Bounding an observable with 2-RDM conditions: 6 electrons in 5 orbitals of cytosine with its H9–N1–C2–N8 dihedral at 0°

Cytosine (C₄H₅N₃O, SMILES Nc1cc[nH]c(=O)n1, with its heavy atoms numbered from the left), with its H9–N1–C2–N8 dihedral at 0°. Bond lengths in Å: C6–O 1.21; C2–N8 1.31. We keep 6 electrons in 5 localized RHF/6-31G orbitals, and freeze the other 52. Filled in the mean field: 1 = sp(N8), 2 = π(C6–O), 3 = π(C2–N8). Empty: 4 = π*(C2–N8), 5 = π*(C6–O).

H = Σ h_pq E_pq + ½ Σ (pq|rs)(E_pq E_rs − δ_qr E_ps), where E_pq = a_p†a_q + b_p†b_q, and a and b annihilate up and down electrons. Our bounds are for this finite model, defined by these rounded integrals, with h_pq = h_qp, (pq|rs) = (qp|rs) = (rs|pq) and all others zero. All energies are in millihartree.
h11 = −2691, h22 = −2057, h33 = −2428, h44 = −1527, h55 = −1791, h23 = −52, h24 = −45, h25 = −56, h34 = 359, h35 = 139, h45 = −105
(11|11) = 735, (11|22) = 242, (11|33) = 506, (11|44) = 371, (11|55) = 326, (22|22) = 611, (22|33) = 247, (22|44) = 182, (22|55) = 472, (33|33) = 501, (33|44) = 404, (33|55) = 339, (44|44) = 492, (44|55) = 242, (55|55) = 511
(12|12) = 1, (13|13) = 43, (14|14) = 18, (15|15) = 11, (23|23) = 10, (24|24) = 5, (25|25) = 127, (34|34) = 92, (35|35) = 53, (45|45) = 14
(11|23) = −15, (11|24) = 7, (11|25) = 43, (11|34) = −121, (11|35) = −91, (11|45) = 65, (22|23) = 10, (22|24) = 33, (22|25) = −117, (22|34) = −35, (22|35) = 56, (22|45) = −13, (33|23) = −9, (33|24) = −1, (33|25) = 54, (33|34) = −75, (33|35) = −68, (33|45) = 49, (44|23) = −18, (44|24) = −19, (44|25) = 34, (44|34) = 42, (44|35) = −54, (44|45) = 20, (55|23) = 27, (55|24) = 17, (55|25) = 22, (55|34) = −56, (55|35) = 51, (55|45) = 6
(12|13) = −5, (12|14) = 3, (12|15) = 3, (13|14) = −26, (13|15) = −20, (14|15) = 13, (23|25) = 20, (23|34) = −2, (23|35) = 18, (23|45) = −3, (24|25) = −15, (24|34) = −13, (24|35) = 1, (24|45) = 1, (25|34) = −9, (25|35) = 6, (25|45) = 12, (34|35) = 23, (34|45) = −27, (35|45) = −21

We want two-sided bounds on A = E43, the one-electron density matrix element between π(C2–N8) and π*(C2–N8), in the lowest singlet. Which conditions matter for it? The variational 2-RDM (two-electron reduced density matrix) lower bound, or bootstrap, is a semidefinite program. Its unknowns are the one- and two-body moments (expectation values), and it minimizes ⟨H⟩ under conditions that the true state meets. The moments that it finds, the minimizer, need not be those of any state. They can be taken real, and averaged over spin rotations and the changes of orbitals' signs that leave H unchanged. We start with the sum rules ⟨N⟩ = 6, ⟨E_pq N⟩ = 6⟨E_pq⟩ and ⟨S²⟩ = 0, and with ⟨O†O⟩ ≥ 0 for every O that removes two electrons (the P condition), adds two (Q) or moves one (G). To bound A, we minimize ⟨A⟩ or ⟨−A⟩ instead, with the ceiling ⟨H⟩ ≤ −8664.21, which is just above the energy of the trial state. At each step we try further conditions, going on to larger ones, up to a limit, if none gains much. We shortlist them by their results, and from that list keep the cheapest that narrows the range at least nine tenths as much as the best. Tables also give the gain in the energy bound.

For orbital 1, say, α1 = a1†a1, β1 = b1†b1, α1′ = 1 − α1, n1 = E11, m1 = 2 − n1, S1 is its spin, and z1, s1 and d1 project on zero, single and double occupation. A configuration lists the number of electrons in each orbital. We compare with a trial state, here the lowest singlet eigenvector, at −8664.215. Its main configurations, with their weights rounded down, are 22200 96.3%, 20202 1.7%, 22020 0.87%, 21201 0.25%, 22110 0.17%, 20211 0.13%. Numbers are computed in floating point unless they are called proved. Proved bounds are rounded outwards. Unproved energies and gains can be off by 1 in their last digit, as we round them so that they add up. Working uses the printed numbers, an expectation value given without working uses the unrounded moments, and a 0 may be a small number rounded.

The trial state has ⟨A⟩ = 0.0546. Adding λA to H, made Hermitian, would change its energy by λ⟨A⟩ − ½χλ² to second order, with χ = 1.62 per hartree. So actual states with a small extra energy g can shift ⟨A⟩ by about √(2χg). P, Q and G bound the energy by −8665.891, which is g = 1.681 below the ceiling, and that suggests a range of ±0.0738. Diagonalizing H + λA for all λ shows that actual singlet states within that g shift it by −0.0748 and +0.0726 at most.

Step 1. The range is −0.0185 to 0.1278, a width of 0.1463. We always look at the end that is further from the trial state's value. Here that is the upper end, the minimizer of ⟨−A⟩. We show a few of the moments, rounded, in units of 10⁻⁴. We mostly pick ones that differ a lot from the trial state's, or that A or a test below depends on.
moment | meaning | trial state | minimizer
n4 | electrons in π*(C2–N8) | 256 | 412
z3 | π(C2–N8) empty | 111 | 134
m2m3 | holes in π(C6–O) times holes in π(C2–N8) | 27 | 247
n4n5 | electrons in π*(C2–N8) times electrons in π*(C6–O) | 43 | 268
S3·S4 | spin correlation of π(C2–N8) and π*(C2–N8) | −16 | −89
E43 | an electron from π(C2–N8) to π*(C2–N8) | 546 | 1278
E43² | a pair from π(C2–N8) to π*(C2–N8) | −1885 | −2049
Against the trial state, the minimizer changes the terms of H that move no electrons by +9.34. Among the others, it saves most on moving an electron from π(C2–N8) to π*(C2–N8) (−2.77), then a pair from π(C2–N8) to π*(C2–N8) (−1.50), then a pair from π(C6–O) to π*(C6–O) (−0.85).
With K = n4 + n5 electrons excited, ⟨K(K − 1)⟩/⟨K⟩ would be 1 for double excitations alone. It is 0.96 in the trial state and 1.38 in the minimizer, whose excitations come in larger bunches.

In the first two steps we search separately for broken equations ⟨[H, E_pq]⟩ = 0, and may reserve a numbered test for one of them, even if other kinds of test promise more. To find the other numbered tests, we scan thousands of simple inequalities at the minimizer, and pick a few that it breaks, favouring short ones with a large estimated gain. For contrast, we sometimes add one that it meets.

(1) An eigenstate's energy doesn't change to first order when π*(C2–N8) is rotated into π(C2–N8), so ⟨[H, E34]⟩ = 0. We write out the commutator's largest terms, with the moments as plain numbers, and add the others last.
⟨[H, E34]⟩ = ⟨−618 E43 − 117 E43² + 91 n5 + 4 + 58.5 m3n4 − 70 m2 − 96 E53 + …⟩ = −618(0.1278) − 117(−0.2049) + 91(0.0466) + 4 + 58.5(0.0628) − 70(0.0475) − 96(−0.0313) + (−2.18) ≈ −45.59, which is impossible.

Erdahl's T2 condition is ⟨O†O + OO†⟩ ≥ 0 for any sum O of products of a creator followed by two annihilators. The three-body terms cancel.
(2) This tests the amplitude for moving two electrons from π(C6–O) and π*(C2–N8) to π(C2–N8) and π*(C6–O) with the T2 operators u = b3†a3a4, v = b5†a2a5 and w = b2†a3a5, writing (u,v) for ⟨u†v + vu†⟩.
(u,u) = ⟨α3β3′α4 + α3′β3α4′⟩ = ⟨½ m3 − z3 + ⅔ S3·S4⟩ = ½(389) − 134 + ⅔(−89) ≈ 1.2
(v,v) = ⟨α2α5β5′ + α2′α5′β5⟩ = ⟨½ n5 − d5 + ⅔ S2·S5⟩ = ½(466) − 207 + ⅔(−28) ≈ 7.3
(w,w) = ⟨β2′α3α5 + β2α3′α5′⟩ = ⟨½ m3 − ¼ m2m3 + ¼ m2n5 − ¼ m3n5 + ⅓ S2·S3 + ⅓ S2·S5 + ⅓ S3·S5⟩ = ½(389) − ¼(247) + ¼(850) − ¼(281) + ⅓(−1) + ⅓(−28) + ⅓(−1) = 265
(u,v) = 0
(u,w) = ⟨−a5†b3†b2a4⟩ = ⟨−⅓ E32E54 − ⅙ E52E34⟩ = −⅓(−115) − ⅙(−51) ≈ 47
(v,w) = ⟨−a3†b5†b2a2⟩ = ⟨−½ E32E52⟩ = −½(−96) = 48
For O = 4u + 3v − w, (O,O) = 16(1.2) + 9(7.3) + 265 + 24(0) − 8(47) − 6(48) ≈ −314, which is impossible. The trial state gives 235.

(3) W = 8 S3·S4 + 3 S1·S3 vanishes unless π(C2–N8) has an unpaired electron. If only orbital 4 has one too, W ≥ −6, and if only 1 has, W ≥ −9/4. If both have, W is 11/4 in the quartet and −25/4 or ¾ in the doublets. So W ≥ −(25/4) s3.
⟨(25/4) s3 + 8 S3·S4 + 3 S1·S3⟩ = (25/4)(121) + 8(−89) + 3(0) ≈ 44, so it holds. The trial state gives 87.

T1 is like T2, but for products of three annihilators. Braces limit O to some orbitals. The Brillouin conditions are ⟨[H, E_pq]⟩ = 0, which holds in any eigenstate.
A condition's cost is its number of Lagrange multipliers: one for an equation or inequality, and r(r + 1)/2 for each spin block with r rows, which makes 1000 for P, Q and G.
To search for good orbitals for a type of condition, we estimate the gains of many choices for the end that we look at, solve with up to three of the most promising, and list the best for that end. Other candidates may just take the orbitals of a numbered test. In all we solve with 11 conditions, and list 7.
condition | cost | energy gain | least ⟨A⟩ | greatest ⟨A⟩ | width
(2) alone | 1 | 0.149 | −0.0178 | 0.1229 | 0.1407
(3) alone | 1 | 0.000 | −0.0184 | 0.1278 | 0.1462
(1) alone | 1 | 0.000 | 0.0321 | 0.0781 | 0.0460
(2) with any coefficients | 6 | 0.172 | −0.0158 | 0.1226 | 0.1384
Brillouin conditions | 10 | 0.000 | 0.0369 | 0.0736 | 0.0367
T1 on {2,3,5} | 37 | 0.593 | −0.0044 | 0.1136 | 0.1180
T2 on {3,4} | 39 | 0.136 | −0.0163 | 0.1246 | 0.1409
The Brillouin conditions close 0% of the energy gap, but 75% of the range. We keep (1) alone.

Step 2. We look at the upper end, the minimizer of ⟨−A⟩.
moment | meaning | trial state | minimizer
n4 | electrons in π*(C2–N8) | 256 | 477
m3n5 | holes in π(C2–N8) times electrons in π*(C6–O) | 82 | 335
E43 | an electron from π(C2–N8) to π*(C2–N8) | 546 | 781
E53 | an electron from π(C2–N8) to π*(C6–O) | −212 | −645
E43² | a pair from π(C2–N8) to π*(C2–N8) | −1885 | −2520
⟨K(K − 1)⟩/⟨K⟩ is 1.45, against 0.96 in the trial state.

(4) An eigenstate's energy doesn't change to first order when π(C2–N8) is rotated into π*(C6–O), so ⟨[H, E53]⟩ = 0.
⟨[H, E53]⟩ = ⟨586 E53 + 119 E53² + 96 E43 − 27 E43² − 20 E52² + 67 E52 − 92 m2 + …⟩ = 586(−0.0645) + 119(−0.077) + 96(0.0781) − 27(−0.252) − 20(−0.2737) + 67(0.0797) − 92(0.0519) + 3.89 ≈ −22.73, which is impossible.

(5) This tests the amplitude for moving two electrons from π(C2–N8) and π*(C6–O) to π*(C2–N8) with the T1 operators u = a2b3a5, v = a2b2a4 and w = a2a4b4.
(u,u) = ⟨α2β3α5 + α2′β3′α5′⟩ = ⟨½ n5 + ¼ m2m3 − ¼ m2n5 − ¼ m3n5 − ⅓ S2·S3 + ⅓ S2·S5 − ⅓ S3·S5⟩ = ½(514) + ¼(295) − ¼(899) − ¼(335) − ⅓(−5) + ⅓(−41) − ⅓(−13) ≈ 14.6
(v,v) = ⟨α2β2α4 + α2′β2′α4′⟩ = ⟨½ n4 + z2 − ½ m2n4⟩ = ½(477) + 218 − ½(353) = 280
(w,w) = ⟨α2α4β4 + α2′α4′β4′⟩ = ⟨½ m2 + d4 − ½ m2n4⟩ = ½(519) + 194 − ½(353) = 277
(u,v) = ⟨a5†b3†b2a4⟩ = ⟨⅓ E32E54 + ⅙ E52E34⟩ = ⅓(−119) + ⅙(−87) ≈ −54
(u,w) = ⟨−a4†b4†b3a5⟩ = ⟨−½ E43E45⟩ = −½(139) = −69.5
(v,w) = ⟨b4†b2α2′ − b4†b2α4⟩ = ⟨−½ E42n4 + ½ E42m2⟩ = −½(9) + ½(15) = 3
For O = 6u + v + w, (O,O) = 36(14.6) + 280 + 277 + 12(−54) + 12(−69.5) + 2(3) ≈ −393, which is impossible. The trial state gives 398.

Three sets in braces give the orbitals for each of O's three factors. We can ask that a few orbitals have a positive reduced density matrix, with only the electron numbers and spins that the other orbitals can complete. Its higher moments are new unknowns, shared with any other condition on those orbitals.
We solve with 10 conditions, and list 6.
condition | cost | energy gain | least ⟨A⟩ | greatest ⟨A⟩ | width
(4) alone | 1 | 0.000 | 0.0354 | 0.0748 | 0.0394
(5) with any coefficients | 6 | 0.164 | 0.0324 | 0.0771 | 0.0447
Brillouin conditions | 10 | 0.000 | 0.0369 | 0.0736 | 0.0367
density matrix of {3,4} | 15 | 0.136 | 0.0321 | 0.0774 | 0.0453
T2 on {3,4} | 39 | 0.136 | 0.0321 | 0.0774 | 0.0453
T1 on {2}{4,5}{2,3,4} | 51 | 0.536 | 0.0342 | 0.0745 | 0.0403
We keep the Brillouin conditions.

Step 3. We look at the upper end, the minimizer of ⟨−A⟩.
moment | meaning | trial state | minimizer
m3 | holes in π(C2–N8) | 257 | 471
n4 | electrons in π*(C2–N8) | 256 | 514
m3n5 | holes in π(C2–N8) times electrons in π*(C6–O) | 82 | 329
E43 | an electron from π(C2–N8) to π*(C2–N8) | 546 | 736
E43² | a pair from π(C2–N8) to π*(C2–N8) | −1885 | −2663
⟨K(K − 1)⟩/⟨K⟩ is 1.51, against 0.96 in the trial state.

(6) This tests the amplitude for moving an electron from π(C2–N8) to π*(C2–N8) with the T1 operators u = a2b3a5, v = a2b4a5 and w = a2b2a4.
(u,u) = ⟨α2β3α5 + α2′β3′α5′⟩ = ⟨½ n5 + ¼ m2m3 − ¼ m2n5 − ¼ m3n5 − ⅓ S2·S3 + ⅓ S2·S5 − ⅓ S3·S5⟩ = 6
(v,v) = ⟨α2β4α5 + α2′β4′α5′⟩ = ⟨½ m2 − ¼ m2n4 − ¼ m2n5 + ¼ n4n5 − ⅓ S2·S4 + ⅓ S2·S5 − ⅓ S4·S5⟩ = 18
(w,w) = ⟨α2β2α4 + α2′β2′α4′⟩ = ⟨½ n4 + z2 − ½ m2n4⟩ = 297
(u,v) = ⟨−b4†b3α2′ + b4†b3α5⟩ = ⟨−⅓ E43m2 + ⅓ E43n5 + ⅙ E42E23 + ⅙ E53E45⟩ = 17
(u,w) = ⟨a5†b3†b2a4⟩ = ⟨⅓ E32E54 + ⅙ E52E34⟩ = −59
(v,w) = ⟨a5†b4†b2a4⟩ = ⟨⅙ E52n4 + ⅓ E42E54⟩ = −20
For O = 8u − 4v + w, (O,O) = 64(6) + 16(18) + 297 − 64(17) + 16(−59) − 8(−20) = −903, which is impossible. The trial state gives 414.

We solve with 17 conditions, and list 8.
condition | cost | energy gain | least ⟨A⟩ | greatest ⟨A⟩ | width
(6) alone | 1 | 0.252 | 0.0377 | 0.0723 | 0.0346
T1 on {2}{2,5}{3,4} | 24 | 0.541 | 0.0392 | 0.0708 | 0.0316
T1 on {2,3,5} | 37 | 0.598 | 0.0407 | 0.0702 | 0.0295
T1 on {2}{2,5}{3,4,5} | 39 | 0.697 | 0.0404 | 0.0699 | 0.0295
T2 on {3,4,5}†{4}{3,5} | 99 | 0.473 | 0.0396 | 0.0705 | 0.0309
T1 on {2,3,4,5} | 220 | 1.517 | 0.0489 | 0.0608 | 0.0119
density matrices of {2,3,4}, {2,3,5} and {3,4,5} | 273 | 1.504 | 0.0486 | 0.0609 | 0.0123
T2 on {3,5}†{2,5}{2,3,4} | 308 | 1.133 | 0.0440 | 0.0664 | 0.0224
We keep T1 on {2,3,4,5}.

T2′ extends T2 by letting each of its two squares add its own single annihilators, on any of the same orbitals, to O.
For comparison, we add whole conditions to P, Q and G in place of ours.
condition | cost | energy gap | width | width with the Brillouin conditions too
all of T1 | 875 | 0.058 | 0.0285 | 0.0073
all of T2′ | 10455 | 0.001 | 0.0087 | 0.0023

For the conditions that we kept, the Lagrange multipliers write A and −A as constants plus terms with nonnegative expectation values (sum-of-squares certificates, too long to print). Rounding them and the trial state, checking in exact arithmetic and rounding the result outwards proves 0.0488 ≤ ⟨A⟩ ≤ 0.0609.